Delsarte–Yudin bounds for 48 axes on ℝP² with the Riesz repulsion 1/r^(3/2)

N = 48 undirected axes in ℝ³ act as classical particles. Two at an angle θ have the distance r = sin θ. The energy E sums 1/r^(3/2) over all 1128 pairs, and E₀ is its minimum.

Bounds are rounded outwards (lower ones down, upper ones up). Gaps come from the printed bounds, and shares of the gap are rounded so that they add up.

With t = cos²θ, a pair has f(t) = 1/(1 − t)^(3/4). The zonal polynomials of ℝP² are P₁ = (3t − 1)/2, P₂ = (35t² − 30t + 3)/8, P₃ = (231t³ − 315t² + 105t − 5)/16, P₄ = (6435t⁴ − 12012t³ + 6930t² − 1260t + 35)/128, P₅ = (46189t⁵ − 109395t⁴ + 90090t³ − 30030t² + 3465t − 63)/256, P₆ = (676039t⁶ − 1939938t⁵ + 2078505t⁴ − 1021020t³ + 225225t² − 18018t + 231)/1024, … By the addition theorem, each structure factor S_k = 1 + (1/24) Σ_pairs P_k(t) is a sum of squares. For h = Σ c_k P_k,
E = 1152 c₀ − 24 h(1) + Σ_pairs (f − h) + 24 Σ_(k≥1) c_k S_k,
so E₀ ≥ 1152 c₀ − 24 h(1) if h ≤ f and c₁, c₂, … ≥ 0.

Where should h touch f? The uniform moments are ⟨t^j⟩ = 1/3, 1/5, 1/7, 1/9, 1/11, 1/13, 1/15, 1/17, 1/19, … If S₁ to S_m vanished, a particle's 47 partners would have Σ t^j = 48⟨t^j⟩ − 1 = 15, 43/5, 41/7, 13/3, 37/11, 35/13, 11/5, 31/17, 29/19, … up to j = m. Rule m, the Gauss or Radau quadrature for these sums, puts w partners at each root t of a polynomial. As f's derivatives are nonnegative, its Hermite interpolant there is an h ≤ f. Each has c_k ≥ 0, and proves E₀ ≥ 24 Σ w f. The last column is the rule's own 1 + Σ w P_(m+1)(t), which no real configuration can make negative. All entries are calculated from the unrounded t and w.
m | polynomial | t (w) | f(t) | lower bound | S_(m+1)
1 | 47t − 15 | 0.319 (47) | 1.334 | 1504 | −17
2 | t(75t − 43) | 0 (20.84), 0.573 (26.16) | 1.000, 1.894 | 1689 | −13
3 | 245t² − 200t + 19 | 0.110 (30.51), 0.707 (16.49) | 1.091, 2.508 | 1791 | −11
4 | t(399t² − 420t + 85) | 0 (13.25), 0.273 (22.33), 0.779 (11.41) | 1.000, 1.271, 3.105 | 1849.7 | −9.0
5 | 2541t³ − 3255t² + 1015t − 45 | 0.053 (21.67), 0.408 (16.79), 0.820 (8.54) | 1.042, 1.481, 3.625 | 1881.6 | −7.1
6 | t(3861t³ − 5775t² + 2415t − 245) | 0 (9.55), 0.150 (17.5), 0.503 (13.04), 0.843 (6.91) | 1.000, 1.129, 1.689, 4.012 | 1897.23 | −4.8
7 | 10725t⁴ − 18018t³ + 9240t² − 1470t + 35 | 0.029 (16.1), 0.238 (14.16), 0.560 (10.63), 0.853 (6.11) | 1.022, 1.226, 1.851, 4.222 | 1903.07 | −1.5
8 | t(12155t⁴ − 21450t³ + 12012t² − 2310t + 105) | 0 (5.94), 0.065 (12.72), 0.271 (12.43), 0.573 (9.93), 0.855 (5.97) | 1.000, 1.052, 1.268, 1.894, 4.258 | 1903.83 | 5.7
At m = 9, the rule has a root outside (0, 1). Rule 8 has S₁₀ = 5.6, S₁₁ = −6.2, S₁₂ = 3.1, S₁₃ = −0.97, S₁₄ = 1.4.

For an explicit h of degree 5, round the nodes to 0.05, 0.05, 0.4, 0.4, 0.8, 0.8 (doubled where h is tangent). Calculated unrounded and shown to 4 decimals, f's divided differences are
order 0: 1.0392, 1.0392, 1.4669, 1.4669, 3.3437, 3.3437
order 1: 0.8204, 1.2218, 1.8336, 4.6921, 12.5389
order 2: 1.1468, 1.7479, 7.1464, 19.6169
order 3: 1.7174, 7.198, 31.1763
order 4: 7.3075, 31.971
order 5: 32.8847
h = 1.0392 + 0.8204(t − 0.05) + 1.1468(t − 0.05)² + 1.7174(t − 0.05)²(t − 0.4) + 7.3075(t − 0.05)²(t − 0.4)² + 32.8847(t − 0.05)²(t − 0.4)²(t − 0.8)
= 0.9917 + 1.1339t − 4.9114t² + 26.7922t³ − 48.5965t⁴ + 32.8847t⁵
= 1.8048 + 2.5708 P₁ + 1.9543 P₂ + 1.1999 P₃ + 0.5826 P₄ + 0.1823 P₅.
Here f − h = (t − 0.05)²(t − 0.4)²(t − 0.8)² f⁽⁶⁾(ξ)/720 ≥ 0, h(1) = 8.295 and E₀ ≥ 1880.

Rule 8 violates S₁₁ ≥ 0. Linear programs go further, with h ≤ f proved in interval arithmetic.
degree | k > 8 held at S_k ≈ 0 | nearest shells t (w) with w ≥ 0.01, uncertified | lower bound | next S_k ≤ −0.002 (k ≤ 26) | seconds
11 | 11 | 0.294 (10.33), 0.577 (9.65), 0.855 (5.94) | 1903.93 | S₁₂ = −4.6 | 0.05
12 | 11, 12 | 0.372 (5.03), 0.585 (8.96), 0.856 (5.91) | 1904.05 | S₁₃ = −3.4 | 0.04
13 | 11, 12, 13 | 0.464 (4.36), 0.598 (7.31), 0.856 (5.87) | 1904.16 | S₁₄ = −2.1 | 0.04
14 | 11, 12, 13, 14 | 0.508 (5.69), 0.614 (5.36), 0.856 (5.84) | 1904.21 | S₁₅ = −0.10 | 0.05
26 | 11, 12, 13, 14, 17, 21, 22, 23, 26 | 0.522 (4.1), 0.617 (4.97), 0.856 (5.84) | 1904.22 | – | 0.09

The best of 1000 numerical descents has, numerically, the point group Th and 5 kinds of site (12 + 12 + 12 + 6 + 6), with t from 5×10⁻⁵ to 0.873. Its verified energy gives 1904.22 ≤ E₀ ≤ 1905.61. Random positions average 2958, so the correlation energy (the amount that the upper bound saves) is 1052. Relative to the correlation energy, the gap is 38% at degree 1, 21% at 2, 11% at 3, 5.3% at 4, 2.3% at 5, 0.80% at 6, 0.24% at 7, 0.17% at 8, 0.16% at 11, 0.15% at 12, 0.14% at 13, 0.13% at 14 and 0.13% at 26.

Of the remaining gap of 1.39, Σ (f − h) supplies 34.6% (all shares are uncertified, and from unrounded values). Here the trial's pairs are assigned to the relaxed optimum's nearest shell in t, for the first 7 of 10:
r | partners, relaxed | partners, trial | share of gap
0.379 | 5.84 | 6.13 | 33.6%
0.619 | 4.97 | 4.75 | 0.2%
0.692 | 4.10 | 3.25 | under 0.1%
0.710 | 1.91 | 3 | 0.3%
0.853 | 8.88 | 8.5 | 0.4%
0.905 | 4.19 | 3.25 | under 0.1%
0.933 | 1.98 | 2.75 | under 0.1%
The S_k supply 65.4%, with 12.8% from those that the next table leaves out. Forbidding P_k at degree 26 adds the last column to the relative gap. A 0 means zero within the solvers' tolerance.
k | c_k | relaxed S_k | trial S_k | share of gap | loss
1 | 3.00 | 0 | 0 | 0% | 67%
2 | 2.59 | 0 | 5.0×10⁻⁵ | 0.2% | 33%
6 | 0.365 | 0 | 0.013 | 8.2% | 1.7%
7 | 0.140 | 0 | 0.085 | 20.6% | 0.58%
8 | 0.0330 | 0 | 0.37 | 21.4% | 0.028%
9 | 0 | 7.1 | 6.2 | 0% | 0
10 | 0 | 0.69 | 0.70 | 0% | 0
11 | 0.00638 | 0 | 0.20 | 2.2% | 0.020%

No slack term can exceed the gap, so a ground state has every r ≥ 0.22 (by interval bounds on the last f − h; the trial's least is 0.356) and S₁ ≤ 1.39/(24c₁) ≤ 0.020.